Charge transfer with three strictly correlated electrons on 8 sites of a simple cubic lattice

A finite lattice model has three electrons, at most one per site. The sites are A (0,0,0), B (1,1,0), C (4,1,0), D (4,2,0), E (3,1,1), F (4,1,1), G (4,0,2), H (4,1,2). The Coulomb pair energy 100/r is rounded to w = 100, 71, 58, 50, 45, 35, 33, 32, 30, 28, 27, 24, 24, 22, 22 at squared distances r² = 1, 2, 3, 4, 5, 8, 9, 10, 11, 13, 14, 17, 18, 20, 21. For 0 ≤ x ≤ 0.7 the mean occupations are ρ = A x, B 0.3, C 0.4, D 0.4, E 0.7 − x, F 0.5, G 0.3, H 0.4. A plan is a mixture of configurations (lists of occupied sites) with these means, and V(x) is the least mean repulsion of any plan.

The pair energies are
   B  C   D  E   F  G   H
A 71 24  22 30  24 22  22
B    33  32 45  32 27  28
C       100 71 100 45  50
D           58  71 35  45
E              100 58  71
F                  71 100
G                     100

Lower bounds. For a potential u on the sites, let c be the least of repulsion minus summed u over the 56 configurations. Averaging over a plan gives V(x) ≥ c + Σ u_i ρ_i(x), a line of slope u_A − u_E. Each u below is optimal at the stated x, and a configuration that attains c is in brackets.
1. At x = 0, u = (0, 23, 88, 70, 112, 138, 65, 88) has c = 154 − 250 = −96 (AEF) and Σuρ = 272.2 − 112x, so V ≥ 176.2 − 112x.
2. At x = 0.7, u = (0, 15, 54, 43, 72, 79, 41, 47) has c = 96 − 101 = −5 (ACH) and Σuρ = 164.3 − 72x, so V ≥ 159.3 − 72x.
3. Lines 1 and 2 cross at x ≈ 0.42, where u = (0, 15, 82, 59, 96, 119, 57, 75) has c = 96 − 157 = −61 (ACH) and Σuρ = 234.7 − 96x, so V ≥ 173.7 − 96x.
4. Lines 1 and 3 cross at x ≈ 0.16, where u = (0, 18, 83, 65, 102, 128, 60, 83) has c = 117 − 193 = −76 (ADF) and Σuρ = 251.2 − 102x, so V ≥ 175.2 − 102x.
5. Lines 3 and 4 cross at x = 0.25, where u = (0, 18, 80, 62, 99, 122, 57, 80) has c = 117 − 184 = −67 (ADF) and Σuρ = 241.6 − 99x, so V ≥ 174.6 − 99x.

Upper bounds. At both ends, and wherever the highest line changes, a plan attains it:
x = 0: 0.4 CEH + 0.2 BEF + 0.2 DFG + 0.1 BDF + 0.1 DEG costs 0.4·192 + 0.2·177 + 0.2·177 + 0.1·135 + 0.1·151 = 176.2.
Lines 1 and 4, x = 1/10 = 0.1: 0.4 CEH + 0.2 BDF + 0.1 AEF + 0.1 BFG + 0.1 DEG + 0.1 DFG costs 0.4·192 + 0.2·135 + 0.1·154 + 0.1·130 + 0.1·151 + 0.1·177 = 165.
Lines 4 and 5, x = 0.6/3 = 0.2: 0.4 CEH + 0.2 ADF + 0.2 BFG + 0.1 BDF + 0.1 DEG costs 0.4·192 + 0.2·117 + 0.2·130 + 0.1·135 + 0.1·151 = 154.8.
Lines 5 and 3, x = 0.9/3 = 0.3: 0.3 ADF + 0.3 CEH + 0.2 BFG + 0.1 BCH + 0.1 DEG costs 0.3·117 + 0.3·192 + 0.2·130 + 0.1·111 + 0.1·151 = 144.9.
Lines 3 and 2, x = 14.4/24 = 0.6: 0.3 ACH + 0.3 ADF + 0.2 BFG + 0.1 BCH + 0.1 DEG costs 0.3·96 + 0.3·117 + 0.2·130 + 0.1·111 + 0.1·151 = 116.1.
x = 0.7: 0.4 ACH + 0.3 ADF + 0.2 BFG + 0.1 BDG costs 0.4·96 + 0.3·117 + 0.2·130 + 0.1·94 = 108.9.
Mixing neighbouring plans attains it in between, so V is exact throughout. Its greatest sag below its end-to-end chord is 2.46, and relative to that the largest gap was 173% with 2 lines, 23% with 3 and 6.1% with 4.

At a kink two potentials are optimal, so their difference stops a combination of counts n from fluctuating:
x | slope | in every optimal plan
0.1 | −112 → −102 | n(A) − n(EF) = −1
0.2 | −102 → −99 | n(AB) − n(F) = 0
0.3 | −99 → −96 | 5n(C) + 3n(AG) − 2n(H) = 3, and also n(ACG) = 1
0.6 | −96 → −72 | 7n(AB) + 3n(DG) + n(E) − 3n(F) = 7, and also n(CEF) = 1
For any bias b between −96 and −72, V(x) − bx is least at x = 0.6.